A four-state model of the occupation of 3a₁ in plumbane, bounded by hand

Plumbane, PbH₄, is a regular tetrahedron with twofold axes x, y and z. It has Pb–H = 1.77 Å. Take the Coulomb Hamiltonian Ĥ of 8 electrons (18 more are frozen) in 8 orbitals: 2a₁² 3t₂⁶ of Hartree–Fock (RHF) in def2-TZVP (whose core potential replaces a further 60 electrons, not counted in the labels), and the span of their 4 most occupied MP2 natural virtuals. A is the occupation of 3a₁, the number of electrons in that orbital.

Keep only the RHF determinant Φ and the normalized parts 3t₂² → 4t₂² of ĤΦ, 3t₂² → 3a₁ 4t₂ of ĤΦ and 3t₂² → 3a₁² of ĤΦ. In that order, rounding defines a finite model. With rows separated by semicolons, the energy above Φ's, in 0.01 Eh, is
H = [0, 15, 12, 9; 15, 110, −8, 9; 12, −8, 107, −17; 9, 9, −17, 102],
and A = 0.1B, with
B = [0, 0, 0, 0; 0, 0, 0, 0; 0, 0, 10, 0; 0, 0, 0, 20].
Enclose ⟨B⟩ in the lowest eigenvector ψ of H, whose eigenvalue is E₀. Bounds are rounded outwards.

The bounds on s² and 2sΔ, and the second proof's energy U, are rounded up before they are used. Widths and the percentage come from the printed numbers.

Without its first row and column, H has Gershgorin discs that start at 110 − 8 − 9 = 93, 107 − 8 − 17 = 82 and 102 − 9 − 17 = 76. By interlacing, its second eigenvalue is at least β = 76. The discs of B give 0 ≤ B ≤ 20. A trial vector with mean energy U and variance σ² is within an angle of ψ whose sine s obeys s² ≤ σ²/(σ² + (β − U)²). If B has mean b and variance Δ² in it, splitting ψ along and across it gives b − 2sΔ − s²(b − 0) ≤ ⟨B⟩ ≤ b + 2sΔ + s²(20 − b).

Φ itself has U = b = 0, σ² = 15² + 12² + 9² = 450 and Δ² = 0. So s² ≤ 450/(450 + 76²) ≈ 0.0723, 2sΔ ≤ 0, and ⟨B⟩ lies in [0.0, 1.5].

First-order perturbation theory gives (1, −15/110, −12/107, −9/102), and 20 times that rounds to v = (20, −3, −2, −2). Then v·v = 417, Hv = (−87, −32, 84, −17) and Bv = (0, 0, −20, −40), so U = −1778/417 ≈ −4.2638, σ² = 15938/417 − U² ≈ 20.041, b = 120/417 ≈ 0.288 and Δ² = 2000/417 − b² ≈ 4.713. So s² ≤ 20.041/(20.041 + 80.264²) ≈ 0.00311, 2sΔ ≤ 0.243, and ⟨B⟩ lies in [0.04, 0.60].

Correcting each entry but the first by its residual over H_ii − U gives (20, −3 + 44.8/114.3, −2 − 75.5/111.3, −2 + 25.5/106.3), and 5 times that rounds to v = (100, −13, −13, −9). Then v·v = 10419, Hv = (−432, 93, 66, 86) and Bv = (0, 0, −130, −180), so U = −46041/10419 ≈ −4.418946, σ² = 207025/10419 − U² ≈ 0.34286, b = 3310/10419 ≈ 0.318 and Δ² = 49300/10419 − b² ≈ 4.631. So s² ≤ 0.34286/(0.34286 + 80.419²) ≈ 5.31×10⁻⁵, 2sΔ ≤ 0.0314, and ⟨B⟩ lies in [0.286, 0.351].

A second proof needs no gap. If H + λB − L is positive, its mean in ψ gives λ⟨B⟩ ≥ L − E₀ ≥ L − U, with U = −4.4189 from the last v. Each L is just under the lowest eigenvalue of H + λB, found numerically, at the best of 12 round λ of each sign. For λ = 0.2 and L = −4.3568 that matrix is [4.3568, 15, 12, 9; 15, 114.3568, −8, 9; 12, −8, 113.3568, −17; 9, 9, −17, 110.3568]. Eliminating from the last row up, exactly but shown rounded, leaves [3.62282, 14.26602, 13.38641; 14.26602, 113.62282, −6.61359; 13.38641, −6.61359, 110.73802], then [2.00462, 15.06549; 15.06549, 113.22783], and finally 2.00462 − 15.06549²/113.22783 ≈ 9×10⁻⁵. All pivots are positive, so ⟨B⟩ ≥ (−4.3568 + 4.4189)/0.2 = 0.3105.

For λ = −0.2 and L = −4.4916 that matrix is [4.4916, 15, 12, 9; 15, 114.4916, −8, 9; 12, −8, 109.4916, −17; 9, 9, −17, 102.4916]. Eliminating from the last row up, exactly but shown rounded, leaves [3.70129, 14.20969, 13.49281; 14.20969, 113.70129, −6.50719; 13.49281, −6.50719, 106.67186], then [1.9946, 15.03278; 15.03278, 113.30434], and finally 1.9946 − 15.03278²/113.30434 ≈ 0.0001. All pivots are positive, so ⟨B⟩ ≤ (−4.4916 + 4.4189)/(−0.2) = 0.3635.

The second proof's interval is 1.2 times narrower than the first proof's best. Together they put ⟨B⟩ in [0.3105, 0.351], and this model's ⟨A⟩ in [0.03105, 0.0351]. Diagonalization (uncertified) gives E₀ = −4.4220, a second eigenvalue of 88.8 against β = 76, and ⟨B⟩ = 0.337, of whose size the width is 12%. With all ¹A states of these orbitals, ⟨A⟩ would be 0.05; the bounds cover neither the truncation nor the rounding.